Anticommutation bounds for the Kitaev model in a field on an 11-site fragment of the face-centred cubic lattice

With Pauli matrices X, Y, Z on 11 sites, H is the sum of
XᵢXⱼ on i–j = 2–4, 5–6, 8–10, 9–11
YᵢYⱼ on i–j = 1–2, 3–7, 4–9, 6–8, 10–11
3ZᵢZⱼ on i–j = 2–3, 4–8, 6–7, 9–10
−Zᵢ on every site
Bound its lowest eigenvalue E₀.

Bounds, including those on the stars' eigenvalues, are rounded outwards (lower ones down, upper ones up). Percentages come from the printed bounds.

The 24 terms alone give E₀ ≥ −20×1 − 4×3 = −32. If strings P anticommute in pairs, (Σ cP)² = Σ c². Split H into such groups, and add up their minima:
  X₂X₄ + Y₄Y₉ + 3Z₄Z₈ ≥ −√11
  X₅X₆ + Y₆Y₈ + 3Z₆Z₇ ≥ −√11
  X₈X₁₀ − Z₈ ≥ −√2
  X₉X₁₁ + Y₁₀Y₁₁ + 3Z₉Z₁₀ ≥ −√11
  Y₁Y₂ + 3Z₂Z₃ ≥ −√10
  Y₃Y₇ − Z₃ ≥ −√2
  the 9 terms left, one by one, ≥ −9
So E₀ ≥ −3×√11 − 2×√2 − √10 − 9×1 ≥ −24.941.

Halving some terms between two groups does better:
  0.5X₂X₄ + 0.5Y₁Y₂ + 3Z₂Z₃ ≥ −√9.5
  0.5X₂X₄ + 0.5Y₄Y₉ + 3Z₄Z₈ ≥ −√9.5
  0.5X₅X₆ + 0.5Y₆Y₈ + 3Z₆Z₇ ≥ −√9.5
  0.5X₅X₆ + 0.5Y₆Y₈ − Z₆ ≥ −√1.5
  0.5X₈X₁₀ + 0.5Y₁₀Y₁₁ + 3Z₉Z₁₀ ≥ −√9.5
  0.5X₈X₁₀ − Z₁₀ ≥ −√1.25
  0.5X₉X₁₁ + 0.5Y₄Y₉ − Z₉ ≥ −√1.5
  0.5X₉X₁₁ + 0.5Y₁₀Y₁₁ − Z₁₁ ≥ −√1.5
  0.5Y₁Y₂ − Z₂ ≥ −√1.25
  0.5Y₃Y₇ − Z₃ ≥ −√1.25
  0.5Y₃Y₇ − Z₇ ≥ −√1.25
  the 4 terms left, one by one, ≥ −4
So E₀ ≥ −4×√9.5 − 3×√1.5 − 4×√1.25 − 4×1 ≥ −24.476.

Or split H into stars, each with the field on a site and half of each of its bonds. Their lowest eigenvalues are at least −1.119 for {1,5}, −2.599 for {2,4,6,8,9,10}, −2.55 for {3,7} and −1.225 for {11}, so E₀ ≥ −24.157.

From above, take a stabilizer state with Z₁ = Z₃ = Z₅ = Z₇ = Z₈ = Z₁₀ = Z₁₁ = +1 and Z₂Z₃ = Z₄Z₈ = Z₆Z₇ = Z₉Z₁₀ = −1. Then Z₂ = Z₂Z₃·Z₃ = −1 (frustrated), Z₄ = Z₄Z₈·Z₈ = −1 (frustrated), Z₆ = Z₆Z₇·Z₇ = −1 (frustrated) and Z₉ = Z₉Z₁₀·Z₁₀ = −1 (frustrated). The other 9 terms average 0, as each anticommutes with one of these (X₂X₄ with Z₂Z₃, X₅X₆ with Z₅, X₈X₁₀ with Z₈, X₉X₁₁ with Z₁₁, Y₁Y₂ with Z₁, Y₃Y₇ with Z₃, Y₄Y₉ with Z₄Z₈, Y₆Y₈ with Z₈, …). So E₀ ≤ −4×3 − 7×1 + 4×1 = −15.

A Lanczos vector on 2048 states certifies E₀ ≤ −16.21386. Relative to that upper bound, the groups are 51% off, the stars 49% and the stabilizer state 7.5%. A moment bound minimizes ⟨H⟩ requiring only ⟨O†O⟩ ≥ 0, for O in the span of 1 and:
  the 33 single Paulis (140 moments after symmetry): E₀ ≥ −22.213, 37% off
  the 24 terms, knowing only which anticommute (Lovász): E₀ ≥ −23.995, 48% off
  the terms, with their true products (249 moments): E₀ ≥ −16.916, 4.3% off
  + all strings on a site or bond (1519 moments, 1 s): E₀ ≥ −16.389, 1.1% off
  + products of touching terms (1897 moments, 3 s): E₀ ≥ −16.236, 0.14% off

Uncertified means of each type of term:
term | Lovász | last relaxation | a ground state
XX | −0.208 | −0.279 | −0.273
YY | −0.223 | −0.261 | −0.252
ZZ | −0.957 | −0.893 | −0.899
Z | 0.960 | 0.282 | 0.280